Delsarte–Yudin bounds for 6 particles on the sphere S² with the soft-core repulsion 1/(1 + (r/1.5)⁶)

N = 6 classical particles lie on the unit sphere in ℝ³, and r is the chord between two. The energy E sums 1/(1 + (r/1.5)⁶) over all 15 pairs, and E₀ is its minimum. Particles may coincide.

Bounds, including those on the energy's second difference in N, are rounded outwards (lower ones down, upper ones up). Gaps and the slack on the trial come from the printed bounds.

Write 1/(1 + (r/1.5)⁶) as f(t), with t = x·y = 1 − r²/2. The zonal polynomials of S² are P₁ = t, P₂ = (3t² − 1)/2, P₃ = (5t³ − 3t)/2, P₄ = (35t⁴ − 30t² + 3)/8, P₅ = (63t⁵ − 70t³ + 15t)/8, … By the addition theorem, each structure factor S_k = 1 + (1/3) Σ_pairs P_k(t) is a sum of squares. For h = Σ c_k P_k,
E = 18 c₀ − 3 h(1) + Σ_pairs (f − h) + 3 Σ_(k≥1) c_k S_k,
so E₀ ≥ 18 c₀ − 3 h(1) if h ≤ f and c₁, c₂, … ≥ 0. Numerically f = 0.597 + 0.520 P₁ − 0.00657 P₂ − 0.114 P₃ − 0.0234 P₄ + 0.0195 P₅ + 0.0105 P₆ + … The negative P₂ term rules out h = f.

Linear programs find h, and interval arithmetic proves h ≤ f. The dual optimum (uncertified) gives a particle w partners at each contact point t, and its first negative S_k shows the least degree worth trying next.
degree | t (w) with w ≥ 0.01 | f(t) | lower bound | next S_k ≤ −0.002 (k ≤ 30) | seconds
1 | −0.417 (4.2), 1 (0.77) | 0.334, 1 | 6.5338 | – | 0.02

The best of 300 descents puts the particles on 3 sites, to within r = 0.02: 3 sites holding 2. Pairs of sites lie at t = −1/2 (×3). Its S_k start 0, 1.5, 3.8, 0.84, 1.6, 3.3. Its verified energy gives 6.5338 ≤ E₀ ≤ 6.5605. Random positions average 8.953, so the correlation energy (the amount that the upper bound saves) is 2.393. Relative to the correlation energy, the gap is 1.1% at degree 1.

A short certificate is exactly
h = 0.5295 + 0.47 P₁,
with h ≤ f proved on 9 subintervals. It has h(1) = 0.9995 against f(1) = 1, so E₀ ≥ 6.5325. Its slack on the trial is 0.0280. From unrounded values, the S_k supply under 0.1% of that. The table shares out the rest, assigning the trial's pairs to the nearest local minimum of f − h.
t | P₁ | f | h | pairs | share of slack
−0.418 | −0.418 | 0.3331 | 0.3330 | 12 | 94.6%
1 | 1 | 1.0000 | 0.9995 | 3 | 5.4%

The same h gives E₀ ≥ 0.26475N² − 0.49975N for every N.
N | lower | trial's sites × occupancy | upper
4 | 2.2370 | 4×1 | 2.2516
5 | 4.120 | 1×2 + 3×1 | 4.272
6 | 6.5325 | 3×2 | 6.5605
7 | 9.474 | 3×2 + 1×1 | 9.581
8 | 12.9460 | 4×2 | 13.0064
With the best bounds for 6, this puts E₀(7) − 2E₀(6) + E₀(5) between 0.47 and 0.79.

Must particles come close? If all pairs have r ≥ r₀, h ≤ f is only needed there, and degree 30 gives E ≥ 6.5392 for r₀ = 0.1, E ≥ 6.5569 for r₀ = 0.2 and E ≥ 6.5994 for r₀ = 0.3. The last exceeds the upper bound, so every ground state has a pair with r < 0.3.